Ground state of a quantum graph with one independent loop and seven Dirichlet ends

The wires are AB, BC, BD, CF, DE, FG, FH, GI, HI, AO, AO, CO, DO, GO, HO, IO of length 1. On each, the Hamiltonian is −d²/dx². At an end marked O, ψ = 0. At the vertices A to I, ψ is continuous and its outgoing slopes add up to zero. Bound the lowest level λ₁.

Bounds are rounded outwards (lower ones down, upper ones up), and the tabulated energies are rounded up. Gaps come from the printed bounds.

The total length is 16, and cutting DE would isolate a part from O, so rearrangement onto an interval with one free end gives λ₁ ≥ π²/1024 ≥ 0.00963.

The torsion function w solves −w″ = 1. Its vertex values, named after the vertices, obey Σ(own − neighbour's)/ℓ = Σℓ/2, summed over a vertex's wires, of lengths ℓ:

6A − 2B = 3
−2A + 6B − 2C − 2D = 3
−2B + 6C − 2F = 3
−2B + 6D − 2E = 3
−2D + 2E = 1
−2C + 6F − 2G − 2H = 3
−2F + 6G − 2I = 3
−2F + 6H − 2I = 3
−2G − 2H + 6I = 3

So (A, B, C, D, E, F, G, H, I) = (520, 954, 855, 881, 1083, 1005, 777, 777, 720)/404.

wire | ℓ | w, with x from the first end | maximum | ∫w | ∫w²
AB | 1 | 130/101 + 159x/101 − x²/2 | 2.361 at B | 1.908 | 3.736
BC | 1 | 477/202 + 103x/404 − x²/2 | 2.394 at x = 103/404 | 2.322 | 5.399
BD | 1 | 477/202 + 129x/404 − x²/2 | 2.412 at x = 129/404 | 2.354 | 5.547
CF | 1 | 855/404 + 88x/101 − x²/2 | 2.496 at x = 88/101 | 2.385 | 5.703
DE | 1 | 881/404 + x − x²/2 | 2.6807 at E | 2.514 | 6.343
FG | 1 | 1005/404 − 13x/202 − x²/2 | 2.488 at F | 2.289 | 5.266
FH | 1 | 1005/404 − 13x/202 − x²/2 | 2.488 at F | 2.289 | 5.266
GI | 1 | 777/404 + 145x/404 − x²/2 | 1.988 at x = 145/404 | 1.936 | 3.751
HI | 1 | 777/404 + 145x/404 − x²/2 | 1.988 at x = 145/404 | 1.936 | 3.751
AO | 1 | 130/101 − 159x/202 − x²/2 | 1.287 at A | 0.727 | 0.668
AO | 1 | 130/101 − 159x/202 − x²/2 | 1.287 at A | 0.727 | 0.668
CO | 1 | 855/404 − 653x/404 − x²/2 | 2.116 at C | 1.142 | 1.678
DO | 1 | 881/404 − 679x/404 − x²/2 | 2.181 at D | 1.174 | 1.775
GO | 1 | 777/404 − 575x/404 − x²/2 | 1.923 at G | 1.045 | 1.402
HO | 1 | 777/404 − 575x/404 − x²/2 | 1.923 at H | 1.045 | 1.402
IO | 1 | 180/101 − 259x/202 − x²/2 | 1.782 at I | 0.974 | 1.216

For a positive function, the least value of −w″/w is a lower bound (Barta), so λ₁ ≥ 1/max w ≥ 0.3730. As a trial state, w gives λ₁ ≤ ∫w/∫w² ≈ 26.767/53.571, at most 0.4997.

Grounding one more vertex (ψ = 0 there) gives a lowest level of at most λ₂. The new torsion function peaks at 19/8 for A, 2.070 for B, 57/26 for C, 2.311 for D, 2.403 for E, 27/11 for F, 2.593 for G, 2.593 for H and 21/8 for I. With B grounded it has A = 1/2, C = 45/38, D = 1, E = 3/2, F = 39/19, G = 33/19, H = 33/19, I = 63/38 and peaks on FG and on FH, so Barta gives λ₂ ≥ 0.483.

The energy of w is 26.767/53.571 ≈ 0.49965, and its variance is 16/53.571 − 0.49965² ≈ 0.04902. Temple's inequality needs λ₂ above that energy, so 0.483 is of no use with w. Each further step solves −v″ = w and replaces w by v. The table gives its energy and variance, and Temple's bound both with λ₂ ≥ 0.483 and with λ₂ ≥ 0.678, which an exact count of levels proves.

step | upper | variance | lower, with 0.483 | with 0.678 | smaller gap/upper | time so far
1 | 0.4997 | 0.04902 | no bound | 0.2247 | 55% | <1 ms
2 | 0.4904 | 0.00079 | no bound | 0.4861 | 0.88% | 2 ms
3 | 0.489445 | 0.0001464 | no bound | 0.48866 | 0.16% | 4 ms
4 | 0.48913 | 6.3×10⁻⁵ | no bound | 0.48879 | 0.070% | 7 ms